When do the charges 4 and −5 bind the state (1,1,0)?

An electron in ℝ³ has H = −½Δ − 4/r_A + 5/r_B in atomic units, with A and B fixed R apart. In ξ = (r_A+r_B)/R and η = (r_B−r_A)/R, that state has axial angular momentum m = 0, one node in ξ and one node in η. We enclose the critical distance R* beyond which its energy E is negative.

Bounds are rounded outwards (lower ones down, upper ones up). Gaps and percentages come from the printed bounds, and the last table's shares are rounded down.

Far apart it is A's n = 3 parabolic state with n₁ = 1 and n₂ = 1, and E ≈ −8/9 + 5/R, whose first two terms cancel at R = 5.625. By scaling, a level once bound stays so as R grows. At zero energy, 2r_Ar_B·H splits into X = −∂(ξ²−1)∂ + Rξ and Y = −∂(1−η²)∂ − 9Rη. The state is bound exactly when X's second eigenvalue α and Y's second β have α + β < 0.
Put κ² = 2R and x = κ(ξ−1). Expand in Laguerre functions, f = e^(−x/2) Σ cₖLₖ(x). X is the diagonal κ(2k+1) + κ²/2 + ¼, plus D†D with D = x d/dx + ½. D†D is a sum of squares, Σ ¼[k·cₖ₋₁ − (k+1)cₖ₊₁]². On series Σ (2l+1)uₗPₗ(η) of Legendre polynomials, Y has the form Σ [(2l+1)(l²+l−9R)uₗ² + 9R(l+1)(uₗ−uₗ₊₁)²]. Dropping squares lowers every eigenvalue, setting coefficients to zero raises it, and the negative pivots of Gaussian elimination count a form's negative eigenvalues. Forms are shown rounded, but their pivots come from the exact ones.

Take κ = 2.9, so R = 4.205, and drop the squares that reach k ≥ 4 or l ≥ 9. X − 14 leaves a tail ≥ 16.5 and
−6.645c₀² − 0.845c₁² + 4.955c₂² + 10.76c₃² + 0.25c₁² + 0.25(c₀ − 2c₂)² + 0.25(2c₁ − 3c₃)²,
with the pivots −6.40 (c₀), 0.405 (c₁), 5.99 (c₂), 7.45 (c₃), so α ≥ 14. Y + 14 leaves a tail ≥ 66.1 and this matrix:
l | diagonal | to l+1 | pivot
0 | 14 | −37.85 | 14.0
1 | 48 | −75.69 | −54.3
2 | 100 | −113.5 | 205
3 | 182 | −151.4 | 119
4 | 306 | −189.2 | 114
5 | 484 | −227.1 | 170
6 | 728 | −264.9 | 424
7 | 1050 | −302.8 | 884
8 | 1121 | – | 1018
With one negative pivot, β ≥ −14, so R* ≥ 4.205.

Take κ = 3, so R = 4.5, and zero the coefficients with k ≥ 4 or l ≥ 9. X − 14.9 leaves the form
−7.15c₀² − 1.15c₁² + 4.85c₂² + 10.85c₃² + 0.25c₁² + 0.25(c₀ − 2c₂)² + 0.25(2c₁ − 3c₃)² + 0.25(3c₂)² + 0.25(4c₃)²,
with the pivots −6.90 (c₀), 0.100 (c₁), 8.14 (c₂), −5.40 (c₃), so α < 14.9. Y + 14.9 leaves this matrix:
l | diagonal | to l+1 | pivot
0 | 14.9 | −40.5 | 14.9
1 | 50.7 | −81 | −59.4
2 | 104.5 | −121.5 | 215
3 | 188.3 | −162 | 120
4 | 314.1 | −202.5 | 94.7
5 | 493.9 | −243 | 61.0
6 | 739.7 | −283.5 | −228
7 | 1064 | −324 | 1416
8 | 1477 | – | 1403
With 2 negative pivots, β < −14.9, so R* < 4.5.

With R tuned, longer cuts close in on R*:
Laguerre terms | Legendre terms | R* ≥ | R* < | gap/R* | time
3 | 3 | 2.38 | none | – | 10 ms
3 | 5 | 3.47 | 5.27 | 40% | 10 ms
3 | 7 | 4.17 | 4.50 | 7.4% | 10 ms
4 | 9 | 4.437 | 4.449 | 0.27% | 20 ms
6 | 9 | 4.44630 | 4.44713 | 0.019% | 20 ms
9 | 11 | 4.446977 | 4.447003 | 0.00058% | 20 ms
13 | 11 | 4.44699738 | 4.44699792 | 1.2×10⁻⁵% | 40 ms
The estimate 5.625 was 26% too large.

Past 4.45, separation at E < 0 encloses the energy:
R | E | share of −8/9, at least | large-R series
4.9 | [−0.0440, −0.0439] | 4.9% | 0.132
5.8 | [−0.132, −0.131] | 14% | −0.0268
7.1 | [−0.240, −0.239] | 26% | −0.185
8.9 | [−0.354, −0.353] | 39% | −0.327
13 | [−0.513, −0.512] | 57% | −0.504
22 | [−0.664, −0.663] | 74% | −0.662